Quantum Max Cut on a graph with 7 vertices and 11 edges

On 7 qubits, hᵢⱼ = (1 − SWAPᵢⱼ)/2 projects on a singlet. Bound the top eigenvalue λ of Σ hᵢⱼ over the 11 edges 1–2, 1–4, 2–3, 2–7, 3–4, 3–6, 4–5, 4–6, 5–6, 5–7, 6–7.

Bounds are rounded outwards (lower ones down, upper ones up). Percentages come from the printed bounds, and the share of λ that the matching achieves is rounded down.

Any state's score bounds λ from below. A maximum cut, {1,3,5,7} | {2,4,6}, misses 4–6, 5–7, and scores 9/2 as a product state. Singlets on the matching 2–7, 3–6, 4–5 leave 1/4 on the other edges, and score 3 + 8/4 = 5.

From above, a star of d edges has Σh ≤ (d+1)/2, so the positive parts of 2⟨h⟩ − 1 form a fractional matching. Its dual, yᵢ + yⱼ ≥ 1 with y = 1/2 on every vertex, gives λ ≤ (11 + 3.5)/2 = 7.25.

Squares of Hermitian operators are nonnegative, and expand by h² = h and {hᵢⱼ, hᵢₖ} = (hᵢⱼ + hᵢₖ − hⱼₖ)/2.
  (2 − (h₁₂ + h₂₃ + h₂₇))² = 4 − 2(h₁₂ + h₂₃ + h₂₇) − 0.5(h₁₃ + h₁₇ + h₃₇), weight 3
  (3 − 2(h₁₄ + h₄₅))² = 9 − 6(h₁₄ + h₄₅) − 2h₁₅, weight 1
  (3 − 2(h₃₄ + h₃₆ + h₄₆))² = 9 − 6(h₃₄ + h₃₆ + h₄₆), weight 1
  (3 − 2(h₅₆ + h₅₇ + h₆₇))² = 9 − 6(h₅₆ + h₅₇ + h₆₇), weight 1
The weighted sum is ≥ 0, with constant 3×4 + 9 + 9 + 9 = 39. Dropping non-edges, each coefficient of −h should reach 6:
  1–2: 3×2 = 6
  1–4: 6
  2–3: 3×2 = 6
  2–7: 3×2 = 6
  3–4: 6
  3–6: 6
  4–5: 6
  4–6: 6
  5–6: 6
  5–7: 6
  6–7: 6
So λ ≤ 39/6 = 6.5.

Diagonalization certifies 6.02374 ≤ λ ≤ 6.02375. Measured from the lower end, the stars are 20% off and these squares 7.9%. At level k of a hierarchy, a semidefinite program finds the best sum of squares of degree-k polynomials in Paulis or swaps:
  Pauli level 1 (21 moments): λ ≤ 8.1153, 35% off
  swap level 1 (126 moments): λ ≤ 6.1219, 1.6% off
  Pauli level 2 (126 moments): λ ≤ 6.0571, 0.55% off
  swap level 2 (231 moments, 2 s): λ ≤ 6.02375, <0.001% off

Uncertified ⟨h⟩ at swap level 1 (in brackets, the top eigenstate): 0.62 (0.59) on 1–2, 0.68 (0.66) on 1–4, 0.67 (0.68) on 2–3, 0.62 (0.65) on 2–7, 0.49 (0.53) on 3–4, 0.70 (0.64) on 3–6, 0.70 (0.74) on 4–5, 0.20 (0.16) on 4–6, 0.40 (0.42) on 5–6, 0.38 (0.17) on 5–7, 0.66 (0.79) on 6–7. The relaxation puts 7.650 on the 21 pairs within {1…7}, where a total spin ≥ 1/2 allows (7 − 1)(7 + 3)/8 = 7.5. That constraint alone gives 6.0777, closing 45% of the gap.

Total spin 7/2 scores 0. For each lower total spin S, the top eigenvalue, and its bound from swap level 1 with ⟨hS²⟩ = S(S+1)⟨h⟩ imposed:
  S = 5/2, irrep [6,1], dimension 7 − 1 = 6: x/2 ≈ 2.707, where x² − 8x + 14 = 0; bound 2.752
  S = 3/2, irrep [5,2], dimension 21 − 7 = 14: 4.826; bound 4.873
  S = 1/2, irrep [4,3], dimension 35 − 21 = 14: 6.024; bound 6.073
Only S = 1/2 has a bound reaching λ.

By the printed squares alone, the matching achieves 5/6.5 ≥ 76.9% of λ.